Is the CCSD density matrix that of any state? Carbon suboxide (C₃O₂) with C1–C2 at 1.5 Å, (10e, 10o)

The model geometry is linear, with these bond lengths in Å: C1–O1, C3–O2 1.16; C1–C2, C2–C3 1.27. From there C1–C2 is set to 1.5 Å, the pieces moving rigidly. H is the Coulomb Hamiltonian of 10 electrons in the 10 natural orbitals of a ¹A₁ CASSCF/cc-pVDZ solution, with 12 inner orbitals (10 a₁, 1 b₁, 1 b₂) kept full. This finite model is defined by its integrals in double precision, and its lower bounds say nothing about the continuum.

Orbitals (C2v labels; main atomic weights):
1 (a₁): σ(C1–C2); C1 2s 28%, C2 2p 28%, C1 2p 27%
2 (b₁), 3 (b₂): π(C1–O1, C1–C2); O1 2p 42%, C1 2p 38%
4 (b₁), 5 (b₂): mixed π; C2 2p 49%, O1 2p 32%
6 (b₁), 7 (b₂): π*(C1–O1); C1 2p 57%, O1 2p 23%
8 (a₁): σ*(C1–C2); C1 2s 34%, C2 2s 33%, C2 2p 21%
9 (b₁), 10 (b₂): π*(C2–C3, C3–O2); C3 2p 44%, C2 2p 29%, non-valence 11%

The determinant Φ with occupations |2222200000⟩ lies at −263.2408 hartree. E is H's lowest singlet eigenvalue, in millihartree (mEh) from there, and −E will be called the correlation energy. Which positivity conditions do the CCSD moments break, and does that take the CCSD energy below E?

Energy bounds are rounded outwards (lower ones down, upper ones up), and the Hartree–Fock, MP2, CCSD and CCSD(T) energies towards E. The bounds' gaps, and the percentages that follow, come from the printed numbers.

⟨H⟩ is linear in the one- and two-electron density matrices (the moments), so its minimum under conditions that every state obeys is a lower bound, here certified in interval arithmetic. The minimizing moments are called the optimum. With annihilators a, occupations n = a†a and their total N, ⟨B†B⟩ ≥ 0 for any linear combination B of monomials aa (D), a†a† (Q) or a†a (G). For aaa (T1) or a†aa (T2), the three-electron terms cancel in ⟨B†B + BB†⟩ ≥ 0. The moments are spin-invariant, and obey the sum rules ⟨X(N − 10)⟩ = ⟨XS_z⟩ = 0 for X = 1 or a†a.

Full CI (5,068 ¹A₁ functions) gives a state Ψ with the leading weights |2222200000⟩ 0.882, |2221111000⟩ 0.018, |2112211000⟩ 0.010, |2221100011⟩ 0.0066, |2022220000⟩ 0.0064, |2202202000⟩ 0.0064. Ψ proves E ≤ −166.03 and is numerically exact, so a lower bound's gap to that is its own slack. MP2, CCSD (iterated from the CISD amplitudes) and CCSD(T) are floating-point values for the same H, on the restricted Hartree–Fock solution that Φ relaxes to. Its HOMO–LUMO gap is 0.52 hartree. In mEh from Φ, it lies at −2.52, MP2 at −140.58, CCSD at −155.03 and CCSD(T) at −164.57.

The CCSD moments are symmetrized matrix elements between its left (Λ) and right states. They obey the sum rules and give its energy, but since the two states differ, squares need not be positive. Like the optima, they are uncertified. In this selection, n with no arrow counts both spins, and S is an orbital's spin.
rounded mean of | Ψ | CCSD | DQG+T1+T2 | DQG
n₁ | 1.969 | 1.971 | 1.967 | 1.956
n₂, n₃ | 1.957 | 1.964 | 1.955 | 1.943
n₄, n₅ | 1.932 | 1.950 | 1.927 | 1.918
n₆, n₇ | 0.077 | 0.056 | 0.083 | 0.090
n₈ | 0.032 | 0.030 | 0.034 | 0.049
n₉, n₁₀ | 0.032 | 0.029 | 0.034 | 0.047
a†₆↑a†₆↓a₂↓a₂↑ | −0.081 | −0.078 | −0.082 | −0.099
a†₆↑a†₆↓a₄↓a₄↑ | −0.077 | −0.067 | −0.079 | −0.095
a†₈↑a†₈↓a₁↓a₁↑ | −0.076 | −0.076 | −0.077 | −0.078
S₄·S₆ | −0.018 | −0.011 | −0.019 | −0.023
S₂·S₆ | −0.011 | −0.009 | −0.011 | −0.009

An eigenvalue is the least value of a condition's mean square over B with coefficients of norm 1. For the CCSD moments:
condition | eigenvalue | its operator B
D | −0.00007 | 0.60 a₉↓a₉↑ + 0.60 a₁₀↓a₁₀↑ − 0.49 a₈↓a₈↑ + …
Q | −0.00012 | 0.54 a†₂↑a†₂↓ − 0.54 a†₃↑a†₃↓ + 0.30 a†₂↑a†₄↓ − 0.30 a†₂↓a†₄↑ − 0.30 a†₃↑a†₅↓ + …
G | −0.00007 | 0.82 a†₁↑a₈↓ − 0.29 a†₂↑a₆↓ − 0.29 a†₃↑a₇↓ − 0.21 a†₄↑a₆↓ − 0.21 a†₅↑a₇↓ + …
T1 | above −10⁻⁵ | –
T2 | −0.00006 | 0.34 n₆↓a₆↑ + 0.25 a†₂↓a₆↓a₂↑ − 0.24 n₂↑a₆↑ + 0.22 a†₃↑a₇↑a₂↑ + 0.20 a†₄↓a₆↓a₄↑ + …

CCSD violates D, for example on orbitals 2 [π(C1–O1, C1–C2)], 4 [mixed π], 6 [π*(C1–O1)] and 9 [π*(C2–C3, C3–O2)]. Take B₁ = a₄↑a₂↑ and B₂ = a₉↑a₆↑.
rounded mean of | Ψ | CCSD
B₁†B₁ = n₂↑n₄↑ | 0.945415 | 0.956983
B₂†B₂ = n₆↑n₉↑ | 0.000585 | 0.000141
B₁†B₂ = a†₂↑a†₄↑a₉↑a₆↑ | 0.011976 | 0.011996
In the last column the cross term's size exceeds the Cauchy–Schwarz limit √(0.956983×0.000141) = 0.011616. For B = B₁ − 69B₂, ⟨B†B⟩ = 0.956983 + 4761×0.000141 − 138×0.011996 = −0.027164, against 2.077912 in Ψ.

CCSD violates Q, for example on orbitals 2, 3 [π(C1–O1, C1–C2)], 6, 7 [π*(C1–O1)] and 9, 10 [π*(C2–C3, C3–O2)]. Take B₁ = a†₉↑a†₁₀↑, B₂ = a†₆↑a†₇↑ and B₃ = a†₂↑a†₃↑.
rounded mean of | Ψ | CCSD
B₁†B₁ = (1−n₉↑)(1−n₁₀↑) = 1 − n₉↑ − n₁₀↑ + n₉↑n₁₀↑ | 0.970047 | 0.972403
B₂†B₂ = (1−n₆↑)(1−n₇↑) = 1 − n₆↑ − n₇↑ + n₆↑n₇↑ | 0.932091 | 0.948046
B₃†B₃ = (1−n₂↑)(1−n₃↑) = 1 − n₂↑ − n₃↑ + n₂↑n₃↑ | 0.002690 | 0.001609
B₁†B₂ = a₁₀↑a₉↑a†₆↑a†₇↑ = a†₆↑a†₇↑a₁₀↑a₉↑ | 0.002198 | 0.001710
B₁†B₃ = a₁₀↑a₉↑a†₂↑a†₃↑ = a†₂↑a†₃↑a₁₀↑a₉↑ | −0.010056 | −0.009864
B₂†B₃ = a₇↑a₆↑a†₂↑a†₃↑ = a†₂↑a†₃↑a₇↑a₆↑ | −0.042125 | −0.038169
For B = B₁ + 3B₂ + 75B₃, the last column gives ⟨B†B⟩ = 0.972403 + 9×0.948046 + 5625×0.001609 + 6×0.001710 − 150×0.009864 − 450×0.038169 = −0.089948, against 4.038654 in Ψ.

The lower bounds L are:
conditions | L | gap over −E | seconds
DQ | −2944.59 | 1674% | 0.4
DQG | −203.93 | 23% | 0.6
DQG+T1 | −185.19 | 12% | 1.5
DQG+T1+T2 | −168.76 | 1.6% | 15
Each comes with an identity ⟨H⟩ − L = a sum of squares, which holds for any moments that obey the sum rules. Split by condition, the certificates found give, in mEh:
certificate | moments | D | Q | G | T1 | T2 | rounding | ⟨H⟩ − L
DQ | Ψ | 1399.42 | 1379.12 | – | – | – | 0.02 | 2778.56
DQ | CCSD | 1390.73 | 1398.83 | – | – | – | 0.00 | 2789.56
DQG | Ψ | 3.16 | 4.97 | 29.75 | – | – | 0.02 | 37.90
DQG | CCSD | 3.14 | 5.43 | 40.32 | – | – | 0.01 | 48.90
DQG+T1 | Ψ | 1.10 | 1.27 | 7.53 | 9.25 | – | 0.01 | 19.16
DQG+T1 | CCSD | 1.17 | 1.97 | 17.89 | 9.12 | – | 0.01 | 30.16
DQG+T1+T2 | Ψ | 0.02 | 0.01 | 0.74 | 0.20 | 1.75 | 0.01 | 2.73
DQG+T1+T2 | CCSD | 0.02 | 0.02 | 2.75 | 0.25 | 10.69 | 0.00 | 13.73

CCSD is at least 11.00 mEh above E (about 6.6% of −E), although no state has its moments. CCSD(T) is at least 1.46 mEh above E (about 0.88% of −E). MP2 is at least 25.45 mEh above E (about 15% of −E).